Casimir inequalities for the spin-½ Heisenberg checkerboard ladder

Each cell n ∈ ℤ has spins aₙ, bₙ, cₙ and dₙ of length ½ (ħ = 1), and

H = Σₙ [2 (aₙ·cₙ + bₙ·dₙ + cₙ·aₙ₊₁ + dₙ·bₙ₊₁ + aₙ·bₙ + cₙ·dₙ) + 3 (aₙ·dₙ + bₙ·cₙ)].

Bound the ground-state energy per cell, e, in exact rationals by adding angular momenta.

Bounds and percentage ranges are rounded outwards (lower ends down, upper ends up). The gap and percentages come from the printed bounds.

Averaged over n, let x = ⟨aₙ·cₙ + bₙ·dₙ⟩/2, y = ⟨cₙ·aₙ₊₁ + dₙ·bₙ₊₁⟩/2, z = ⟨aₙ·bₙ + cₙ·dₙ⟩/2 and u = ⟨aₙ·dₙ + bₙ·cₙ⟩/2, so that e = 4x + 4y + 4z + 6u. A block here is two groups of spins, with one coupling inside each and one between them. The pairs in a group of total length A add up to [A(A + 1) − Σs(s + 1)]/2, and groups of lengths A ≥ B have a scalar product in [−B(A + 1), AB]. A block's lowest level, averaged over its images under the lattice's symmetries, is a linear inequality on the means, and a linear program combines these.

Single bonds give x ≥ −3/4, y ≥ −3/4, z ≥ −3/4 and u ≥ −3/4, so e ≥ −3 − 3 − 3 − 9/2 = −27/2 = −13.5.

Blocks of three spins:
- (a₁ + b₁ + c₁)² ≥ 3/4 (spin ½ or more) puts its three pairs' sum at or above (3/4 − 3×3/4)/2, so x + z + u ≥ −3/4 (the last optimum had −9/4).
- c₁·(b₁ + a₂) ≥ −½×(1 + 1), so y + u ≥ −1 (was −3/2).
Then e = 4(x + z + u) + 2y + 2(y + u) ≥ −3 − 3/2 − 2 = −13/2 = −6.5. An optimal point is x = −1/4, y = −3/4, z = −1/4, u = −1/4. Such blocks of four, five or six gain nothing in x, y, z and u alone.

Bring in the uncoupled p = ⟨aₙ·bₙ₊₁ + bₙ·aₙ₊₁ + cₙ·dₙ₊₁ + dₙ·cₙ₊₁⟩/4, which must cancel in the end:
- With b₂ + c₂ of length 0 or 1, (b₂ + c₂)·(d₁ + a₂ + d₂ + a₃) + 3 b₂·c₂ is at least 0 − 9/4 = −9/4 or −3 + 3/4 = −9/4, so 2x + 2y + 2z + 3u + 2p ≥ −9/4.
- b₁·a₂ ≤ ½×½, so p ≤ 1/4.
Then e = 2(2x + 2y + 2z + 3u + 2p) − 4p ≥ −9/2 − 1 = −11/2 = −5.5. An optimal point is x = −3/20, y = −11/20, z = −9/20, u = −3/20, p = 1/4.

All two-group blocks of up to six among seven consecutive spins (ordered a₁, b₁, c₁, d₁, a₂, …), with 11 unknowns, stay at −11/2. The uncoupled p was picked with hindsight, by trying subsets of the means in this program's certificate.

From above, take products of blocks in which two groups at full length are coupled to their least total spin. The projection theorem gives the moments, and a bond between blocks has their product. Periods of 1 and 2 cells were searched.
- Single spins, repeated every cell: point a₁, b₁ up and c₁, d₁ down. Then x = −1/4, y = −1/4, z = 1/4 and u = −1/4, so e ≤ −5/2 = −2.5.
- Pairs, repeated every cell: couple a₁ with d₁ to a singlet, so that ⟨a₁·d₁⟩ = −3/4; likewise b₁ with c₁. Then x = 0, y = 0, z = 0 and u = −3/4, so e ≤ −9/2 = −4.5.
- Up to four spins: nothing lower was found.

Numerically, weighted clusters of 13 spins certify e ≥ −4.844 (2 s for the best cluster tried), and a matrix-product state of bond dimension 32 certifies e ≤ −4.808 (0.8 s). The gap between the rational bounds −11/2 and −9/2 is 1.00, about 21% of |e| ≈ 4.808. By the numerical bounds, the rational lower bound's own error is 65 to 70% of that gap.

The matrix-product state has x = 0.0015, y = −0.1775, z = −0.0054, u = −0.6805 and p = 0.1323 (uncertified). Its excess over −11/2 is the sum of each inequality's slack times its multiplier:

inequality | slack | multiplier | product
2x + 2y + 2z + 3u + 2p ≥ −9/4 | 0.1103 | 2 | 0.2206
p ≤ 1/4 | 0.1177 | 4 | 0.4708

These products, from the rounded means, add up to 0.6914.

With coupling J on the u bonds, e = 4x + 4y + 4z + 2Ju. Keep to coupled pairs. Other blocks then matter too:
- c₁·(d₁ + a₂) ≥ −½×(1 + 1), so y + z ≥ −1.
- c₁·(a₁ + a₂) ≥ −½×(1 + 1), so x + y ≥ −1.
- c₁·(a₁ + d₁ + a₂) ≥ −½×(3/2 + 1), so x + y + z ≥ −5/4.

J | optimal x, y, z, u | e ≥
0 to 4 | −1/4, −3/4, −1/4, −1/4 | −5 − (1/2)J
4 to 8 | 1/4, −1/4, −1/4, −3/4 | −1 − (3/2)J